Four particles on a line with contact forces, of masses 3, 3, 1 and 1

In the 1D continuum (ħ = 1), four particles with masses 3, 3, 1 and 1 have
H = p₁²/6 + p₂²/6 + p₃²/2 + p₄²/2 − δ(x₁₃) − 2δ(x₁₄) − δ(x₂₃) − 2δ(x₂₄).
E is the bottom of the spectrum at zero total momentum, with no exchange symmetry imposed. Here xᵢⱼ = xᵢ − xⱼ.

Final and intermediate bounds are rounded outwards (lower ones down, upper ones up). Percentage gaps come from the printed bounds.

1. Pairs. If the momentum k is conjugate to a separation x, the lowest level of ak² − gδ(x) is −g²/(4a). A sum of such terms is at least the sum of their minima, and repulsions can be dropped. If each particle splits its kinetic energy equally among its attractive pairs, they get a = 1/3, 1/3, 1/3, 1/3, and E ≥ −(2/(1/3) + 2·4/(1/3))/4 = −7.5.

2. Local energy. The kinks of ψ = exp(−(3/4)(|x₁₃| + 2|x₁₄| + |x₂₃| + 2|x₂₄|)) cancel every δ. With the particles in a given order, ψ decays along each gap at a rate that sums the coefficients across it. Let Q = Σ (change of rate at a particle)²/(its mass). With rates in units of 3/4, Hψ/ψ = −(9/32)Q. Up to symmetry the orders are
1234: rates 3, 6, 4; Q = 3²/3 + 3²/3 + 2² + 4² = 26
1243: rates 3, 6, 2; Q = 3²/3 + 3²/3 + 4² + 2² = 26
1324: rates 3, 3, 4; Q = 3²/3 + 1²/3 + 4² = 58/3
1342: rates 3, 3, 3; Q = 3²/3 + 3²/3 = 6
1423: rates 3, 3, 2; Q = 3²/3 + 1²/3 + 2² = 22/3
3124: rates 2, 3, 4; Q = 2² + 1²/3 + 1²/3 + 4² = 62/3
By Barta's inequality a worst order, 1234, gives E ≥ −(9/32)·26 = −117/16 ≥ −7.313.

3. The same ψ as a trial state. An order's weight is its relative multiplicity (1 unless marked) over the product of its rates:
Σ weights = 1/72 + 1/36 + 1/36 + 1/27 + 1/18 + 1/24 = 11/54 ≤ 0.20371,
Σ weights·Q = 26/72 + 26/36 + (58/3)/36 + 6/27 + (22/3)/18 + (62/3)/24 = 28/9 ≥ 3.1111,
so E ≤ −(9/32)·3.1111/0.20371 ≤ −4.295.

Result: −7.313 ≤ E ≤ −4.295. Relative to the trial state's total binding, 4.295, the gaps are 74.6% (equal shares) and 70.3% (local energy). Orders equivalent to 1234 hold 6.8% of ψ², and those equivalent to 1423, with the largest weight, hold 27.3%.

The same argument bounds each pair of fragments. Their largest Q add up to one of these values, each shown for one split:
234 and 1: 3²/3 + 1² + 2² = 8
124 and 3: 2²/3 + 2²/3 + 4² = 56/3
123 and 4: 1²/3 + 1²/3 + 2² = 14/3
34 and 12: 0
24 and 13: 2²/3 + 2² + 1²/3 + 1² = 20/3
So the break-up threshold is at least −(9/32)·(56/3) = −5.25, which is too low for −4.295 to prove binding.

Second case. Four particles with masses 1, 1, 3 and 3 have
H = p₁²/2 + p₂²/2 + p₃²/6 + p₄²/6 − 4δ(x₁₂) − 3δ(x₁₃) − δ(x₁₄) − 3δ(x₂₃) − δ(x₂₄).

1. Pairs. If each particle splits its kinetic energy equally among its attractive pairs, they get a = 1/3, 1/4, 1/4, 1/4, 1/4, and E ≥ −(16/(1/3) + 2·9/(1/4) + 2/(1/4))/4 = −32.

2. Local energy. The kinks of ψ = exp(−(1/4)(8|x₁₂| + 9|x₁₃| + 3|x₁₄| + 9|x₂₃| + 3|x₂₄|)) cancel every δ. With rates in units of 1/4, Hψ/ψ = −(1/32)Q. Up to symmetry the orders are
1234: rates 20, 24, 6; Q = 20² + 4² + 18²/3 + 6²/3 = 536
1243: rates 20, 24, 18; Q = 20² + 4² + 6²/3 + 18²/3 = 536
1324: rates 20, 20, 6; Q = 20² + 14² + 6²/3 = 608
1342: rates 20, 20, 20; Q = 20² + 20² = 800
1423: rates 20, 20, 18; Q = 20² + 2² + 18²/3 = 512
3124: rates 18, 20, 6; Q = 18²/3 + 2² + 14² + 6²/3 = 320
By Barta's inequality the worst order, 1342, gives E ≥ −(1/32)·800 = −25.

3. The same ψ as a trial state.
Σ weights = 1/2880 + 1/8640 + 1/2400 + 1/8000 + 1/7200 + 1/2160 ≤ 0.0016065,
Σ weights·Q = 536/2880 + 536/8640 + 608/2400 + 800/8000 + 512/7200 + 320/2160 = 554/675 ≥ 0.82074,
so E ≤ −(1/32)·0.82074/0.0016065 ≤ −15.96.

Result: −25 ≤ E ≤ −15.96. Relative to the trial state's total binding, 15.96, the gaps are 101% (equal shares) and 56.6% (local energy). Orders equivalent to 1342 hold 7.8% of ψ², and those equivalent to 3124, with the largest weight, hold 28.8%.

The same argument bounds each pair of fragments. Their largest Q add up to one of these values, each shown for one split:
234 and 1: 12² + 9²/3 + 3²/3 = 174
124 and 3: 11² + 11² = 242
123 and 4: 17² + 17² = 578
34 and 12: 8² + 8² = 128
24 and 13: 3² + 3²/3 + 9² + 9²/3 = 120
So the break-up threshold is at least −(1/32)·578 ≥ −18.07, which is too low for −15.96 to prove binding.

Third case. Four particles with masses 1, 1, 3 and 3 have
H = p₁²/2 + p₂²/2 + p₃²/6 + p₄²/6 − δ(x₁₂) − 2δ(x₁₃) − δ(x₁₄) − 2δ(x₂₃) − δ(x₂₄) − δ(x₃₄).

1. Pairs. If each particle splits its kinetic energy equally among its pairs, they get a = 1/3, 2/9, 2/9, 2/9, 2/9, 1/9, and E ≥ −(1/(1/3) + 2·4/(2/9) + 2/(2/9) + 1/(1/9))/4 = −14.25.

2. Local energy. The kinks of ψ = exp(−(1/4)(2|x₁₂| + 6|x₁₃| + 3|x₁₄| + 6|x₂₃| + 3|x₂₄| + 6|x₃₄|)) cancel every δ. With rates in units of 1/4, Hψ/ψ = −(1/32)Q. Up to symmetry the orders are
1234: rates 11, 18, 12; Q = 11² + 7² + 6²/3 + 12²/3 = 230
1243: rates 11, 18, 18; Q = 11² + 7² + 18²/3 = 278
1324: rates 11, 17, 12; Q = 11² + 6²/3 + 5² + 12²/3 = 206
1342: rates 11, 17, 11; Q = 11² + 6²/3 + 6²/3 + 11² = 266
1423: rates 11, 17, 18; Q = 11² + 6²/3 + 1² + 18²/3 = 242
3124: rates 18, 17, 12; Q = 18²/3 + 1² + 5² + 12²/3 = 182
By Barta's inequality the worst order, 1243, gives E ≥ −(1/32)·278 = −139/16 ≥ −8.688.

3. The same ψ as a trial state.
Σ weights = 1/2376 + 1/3564 + 1/2244 + 1/2057 + 1/3366 + 1/3672 ≤ 0.0022027,
Σ weights·Q = 230/2376 + 278/3564 + 206/2244 + 266/2057 + 242/3366 + 182/3672 ≥ 0.51737,
so E ≤ −(1/32)·0.51737/0.0022027 ≤ −7.339.

Result: −8.688 ≤ E ≤ −7.339. Relative to the trial state's total binding, 7.339, the gaps are 94.2% (equal shares) and 18.4% (local energy). Orders equivalent to 1243 hold 12.7% of ψ², and those equivalent to 1342, with the largest weight, hold 22.1%.

The same argument bounds each pair of fragments. Their largest Q add up to one of these values, each shown for one split:
234 and 1: 9² + 3²/3 + 12²/3 = 132
124 and 3: 5² + 5² = 50
123 and 4: 8² + 4² + 12²/3 = 128
34 and 12: 6²/3 + 6²/3 + 2² + 2² = 32
24 and 13: 3² + 3²/3 + 6² + 6²/3 = 60
So the break-up threshold is at least −(1/32)·132 = −4.125, and the cluster is bound by at least 3.214.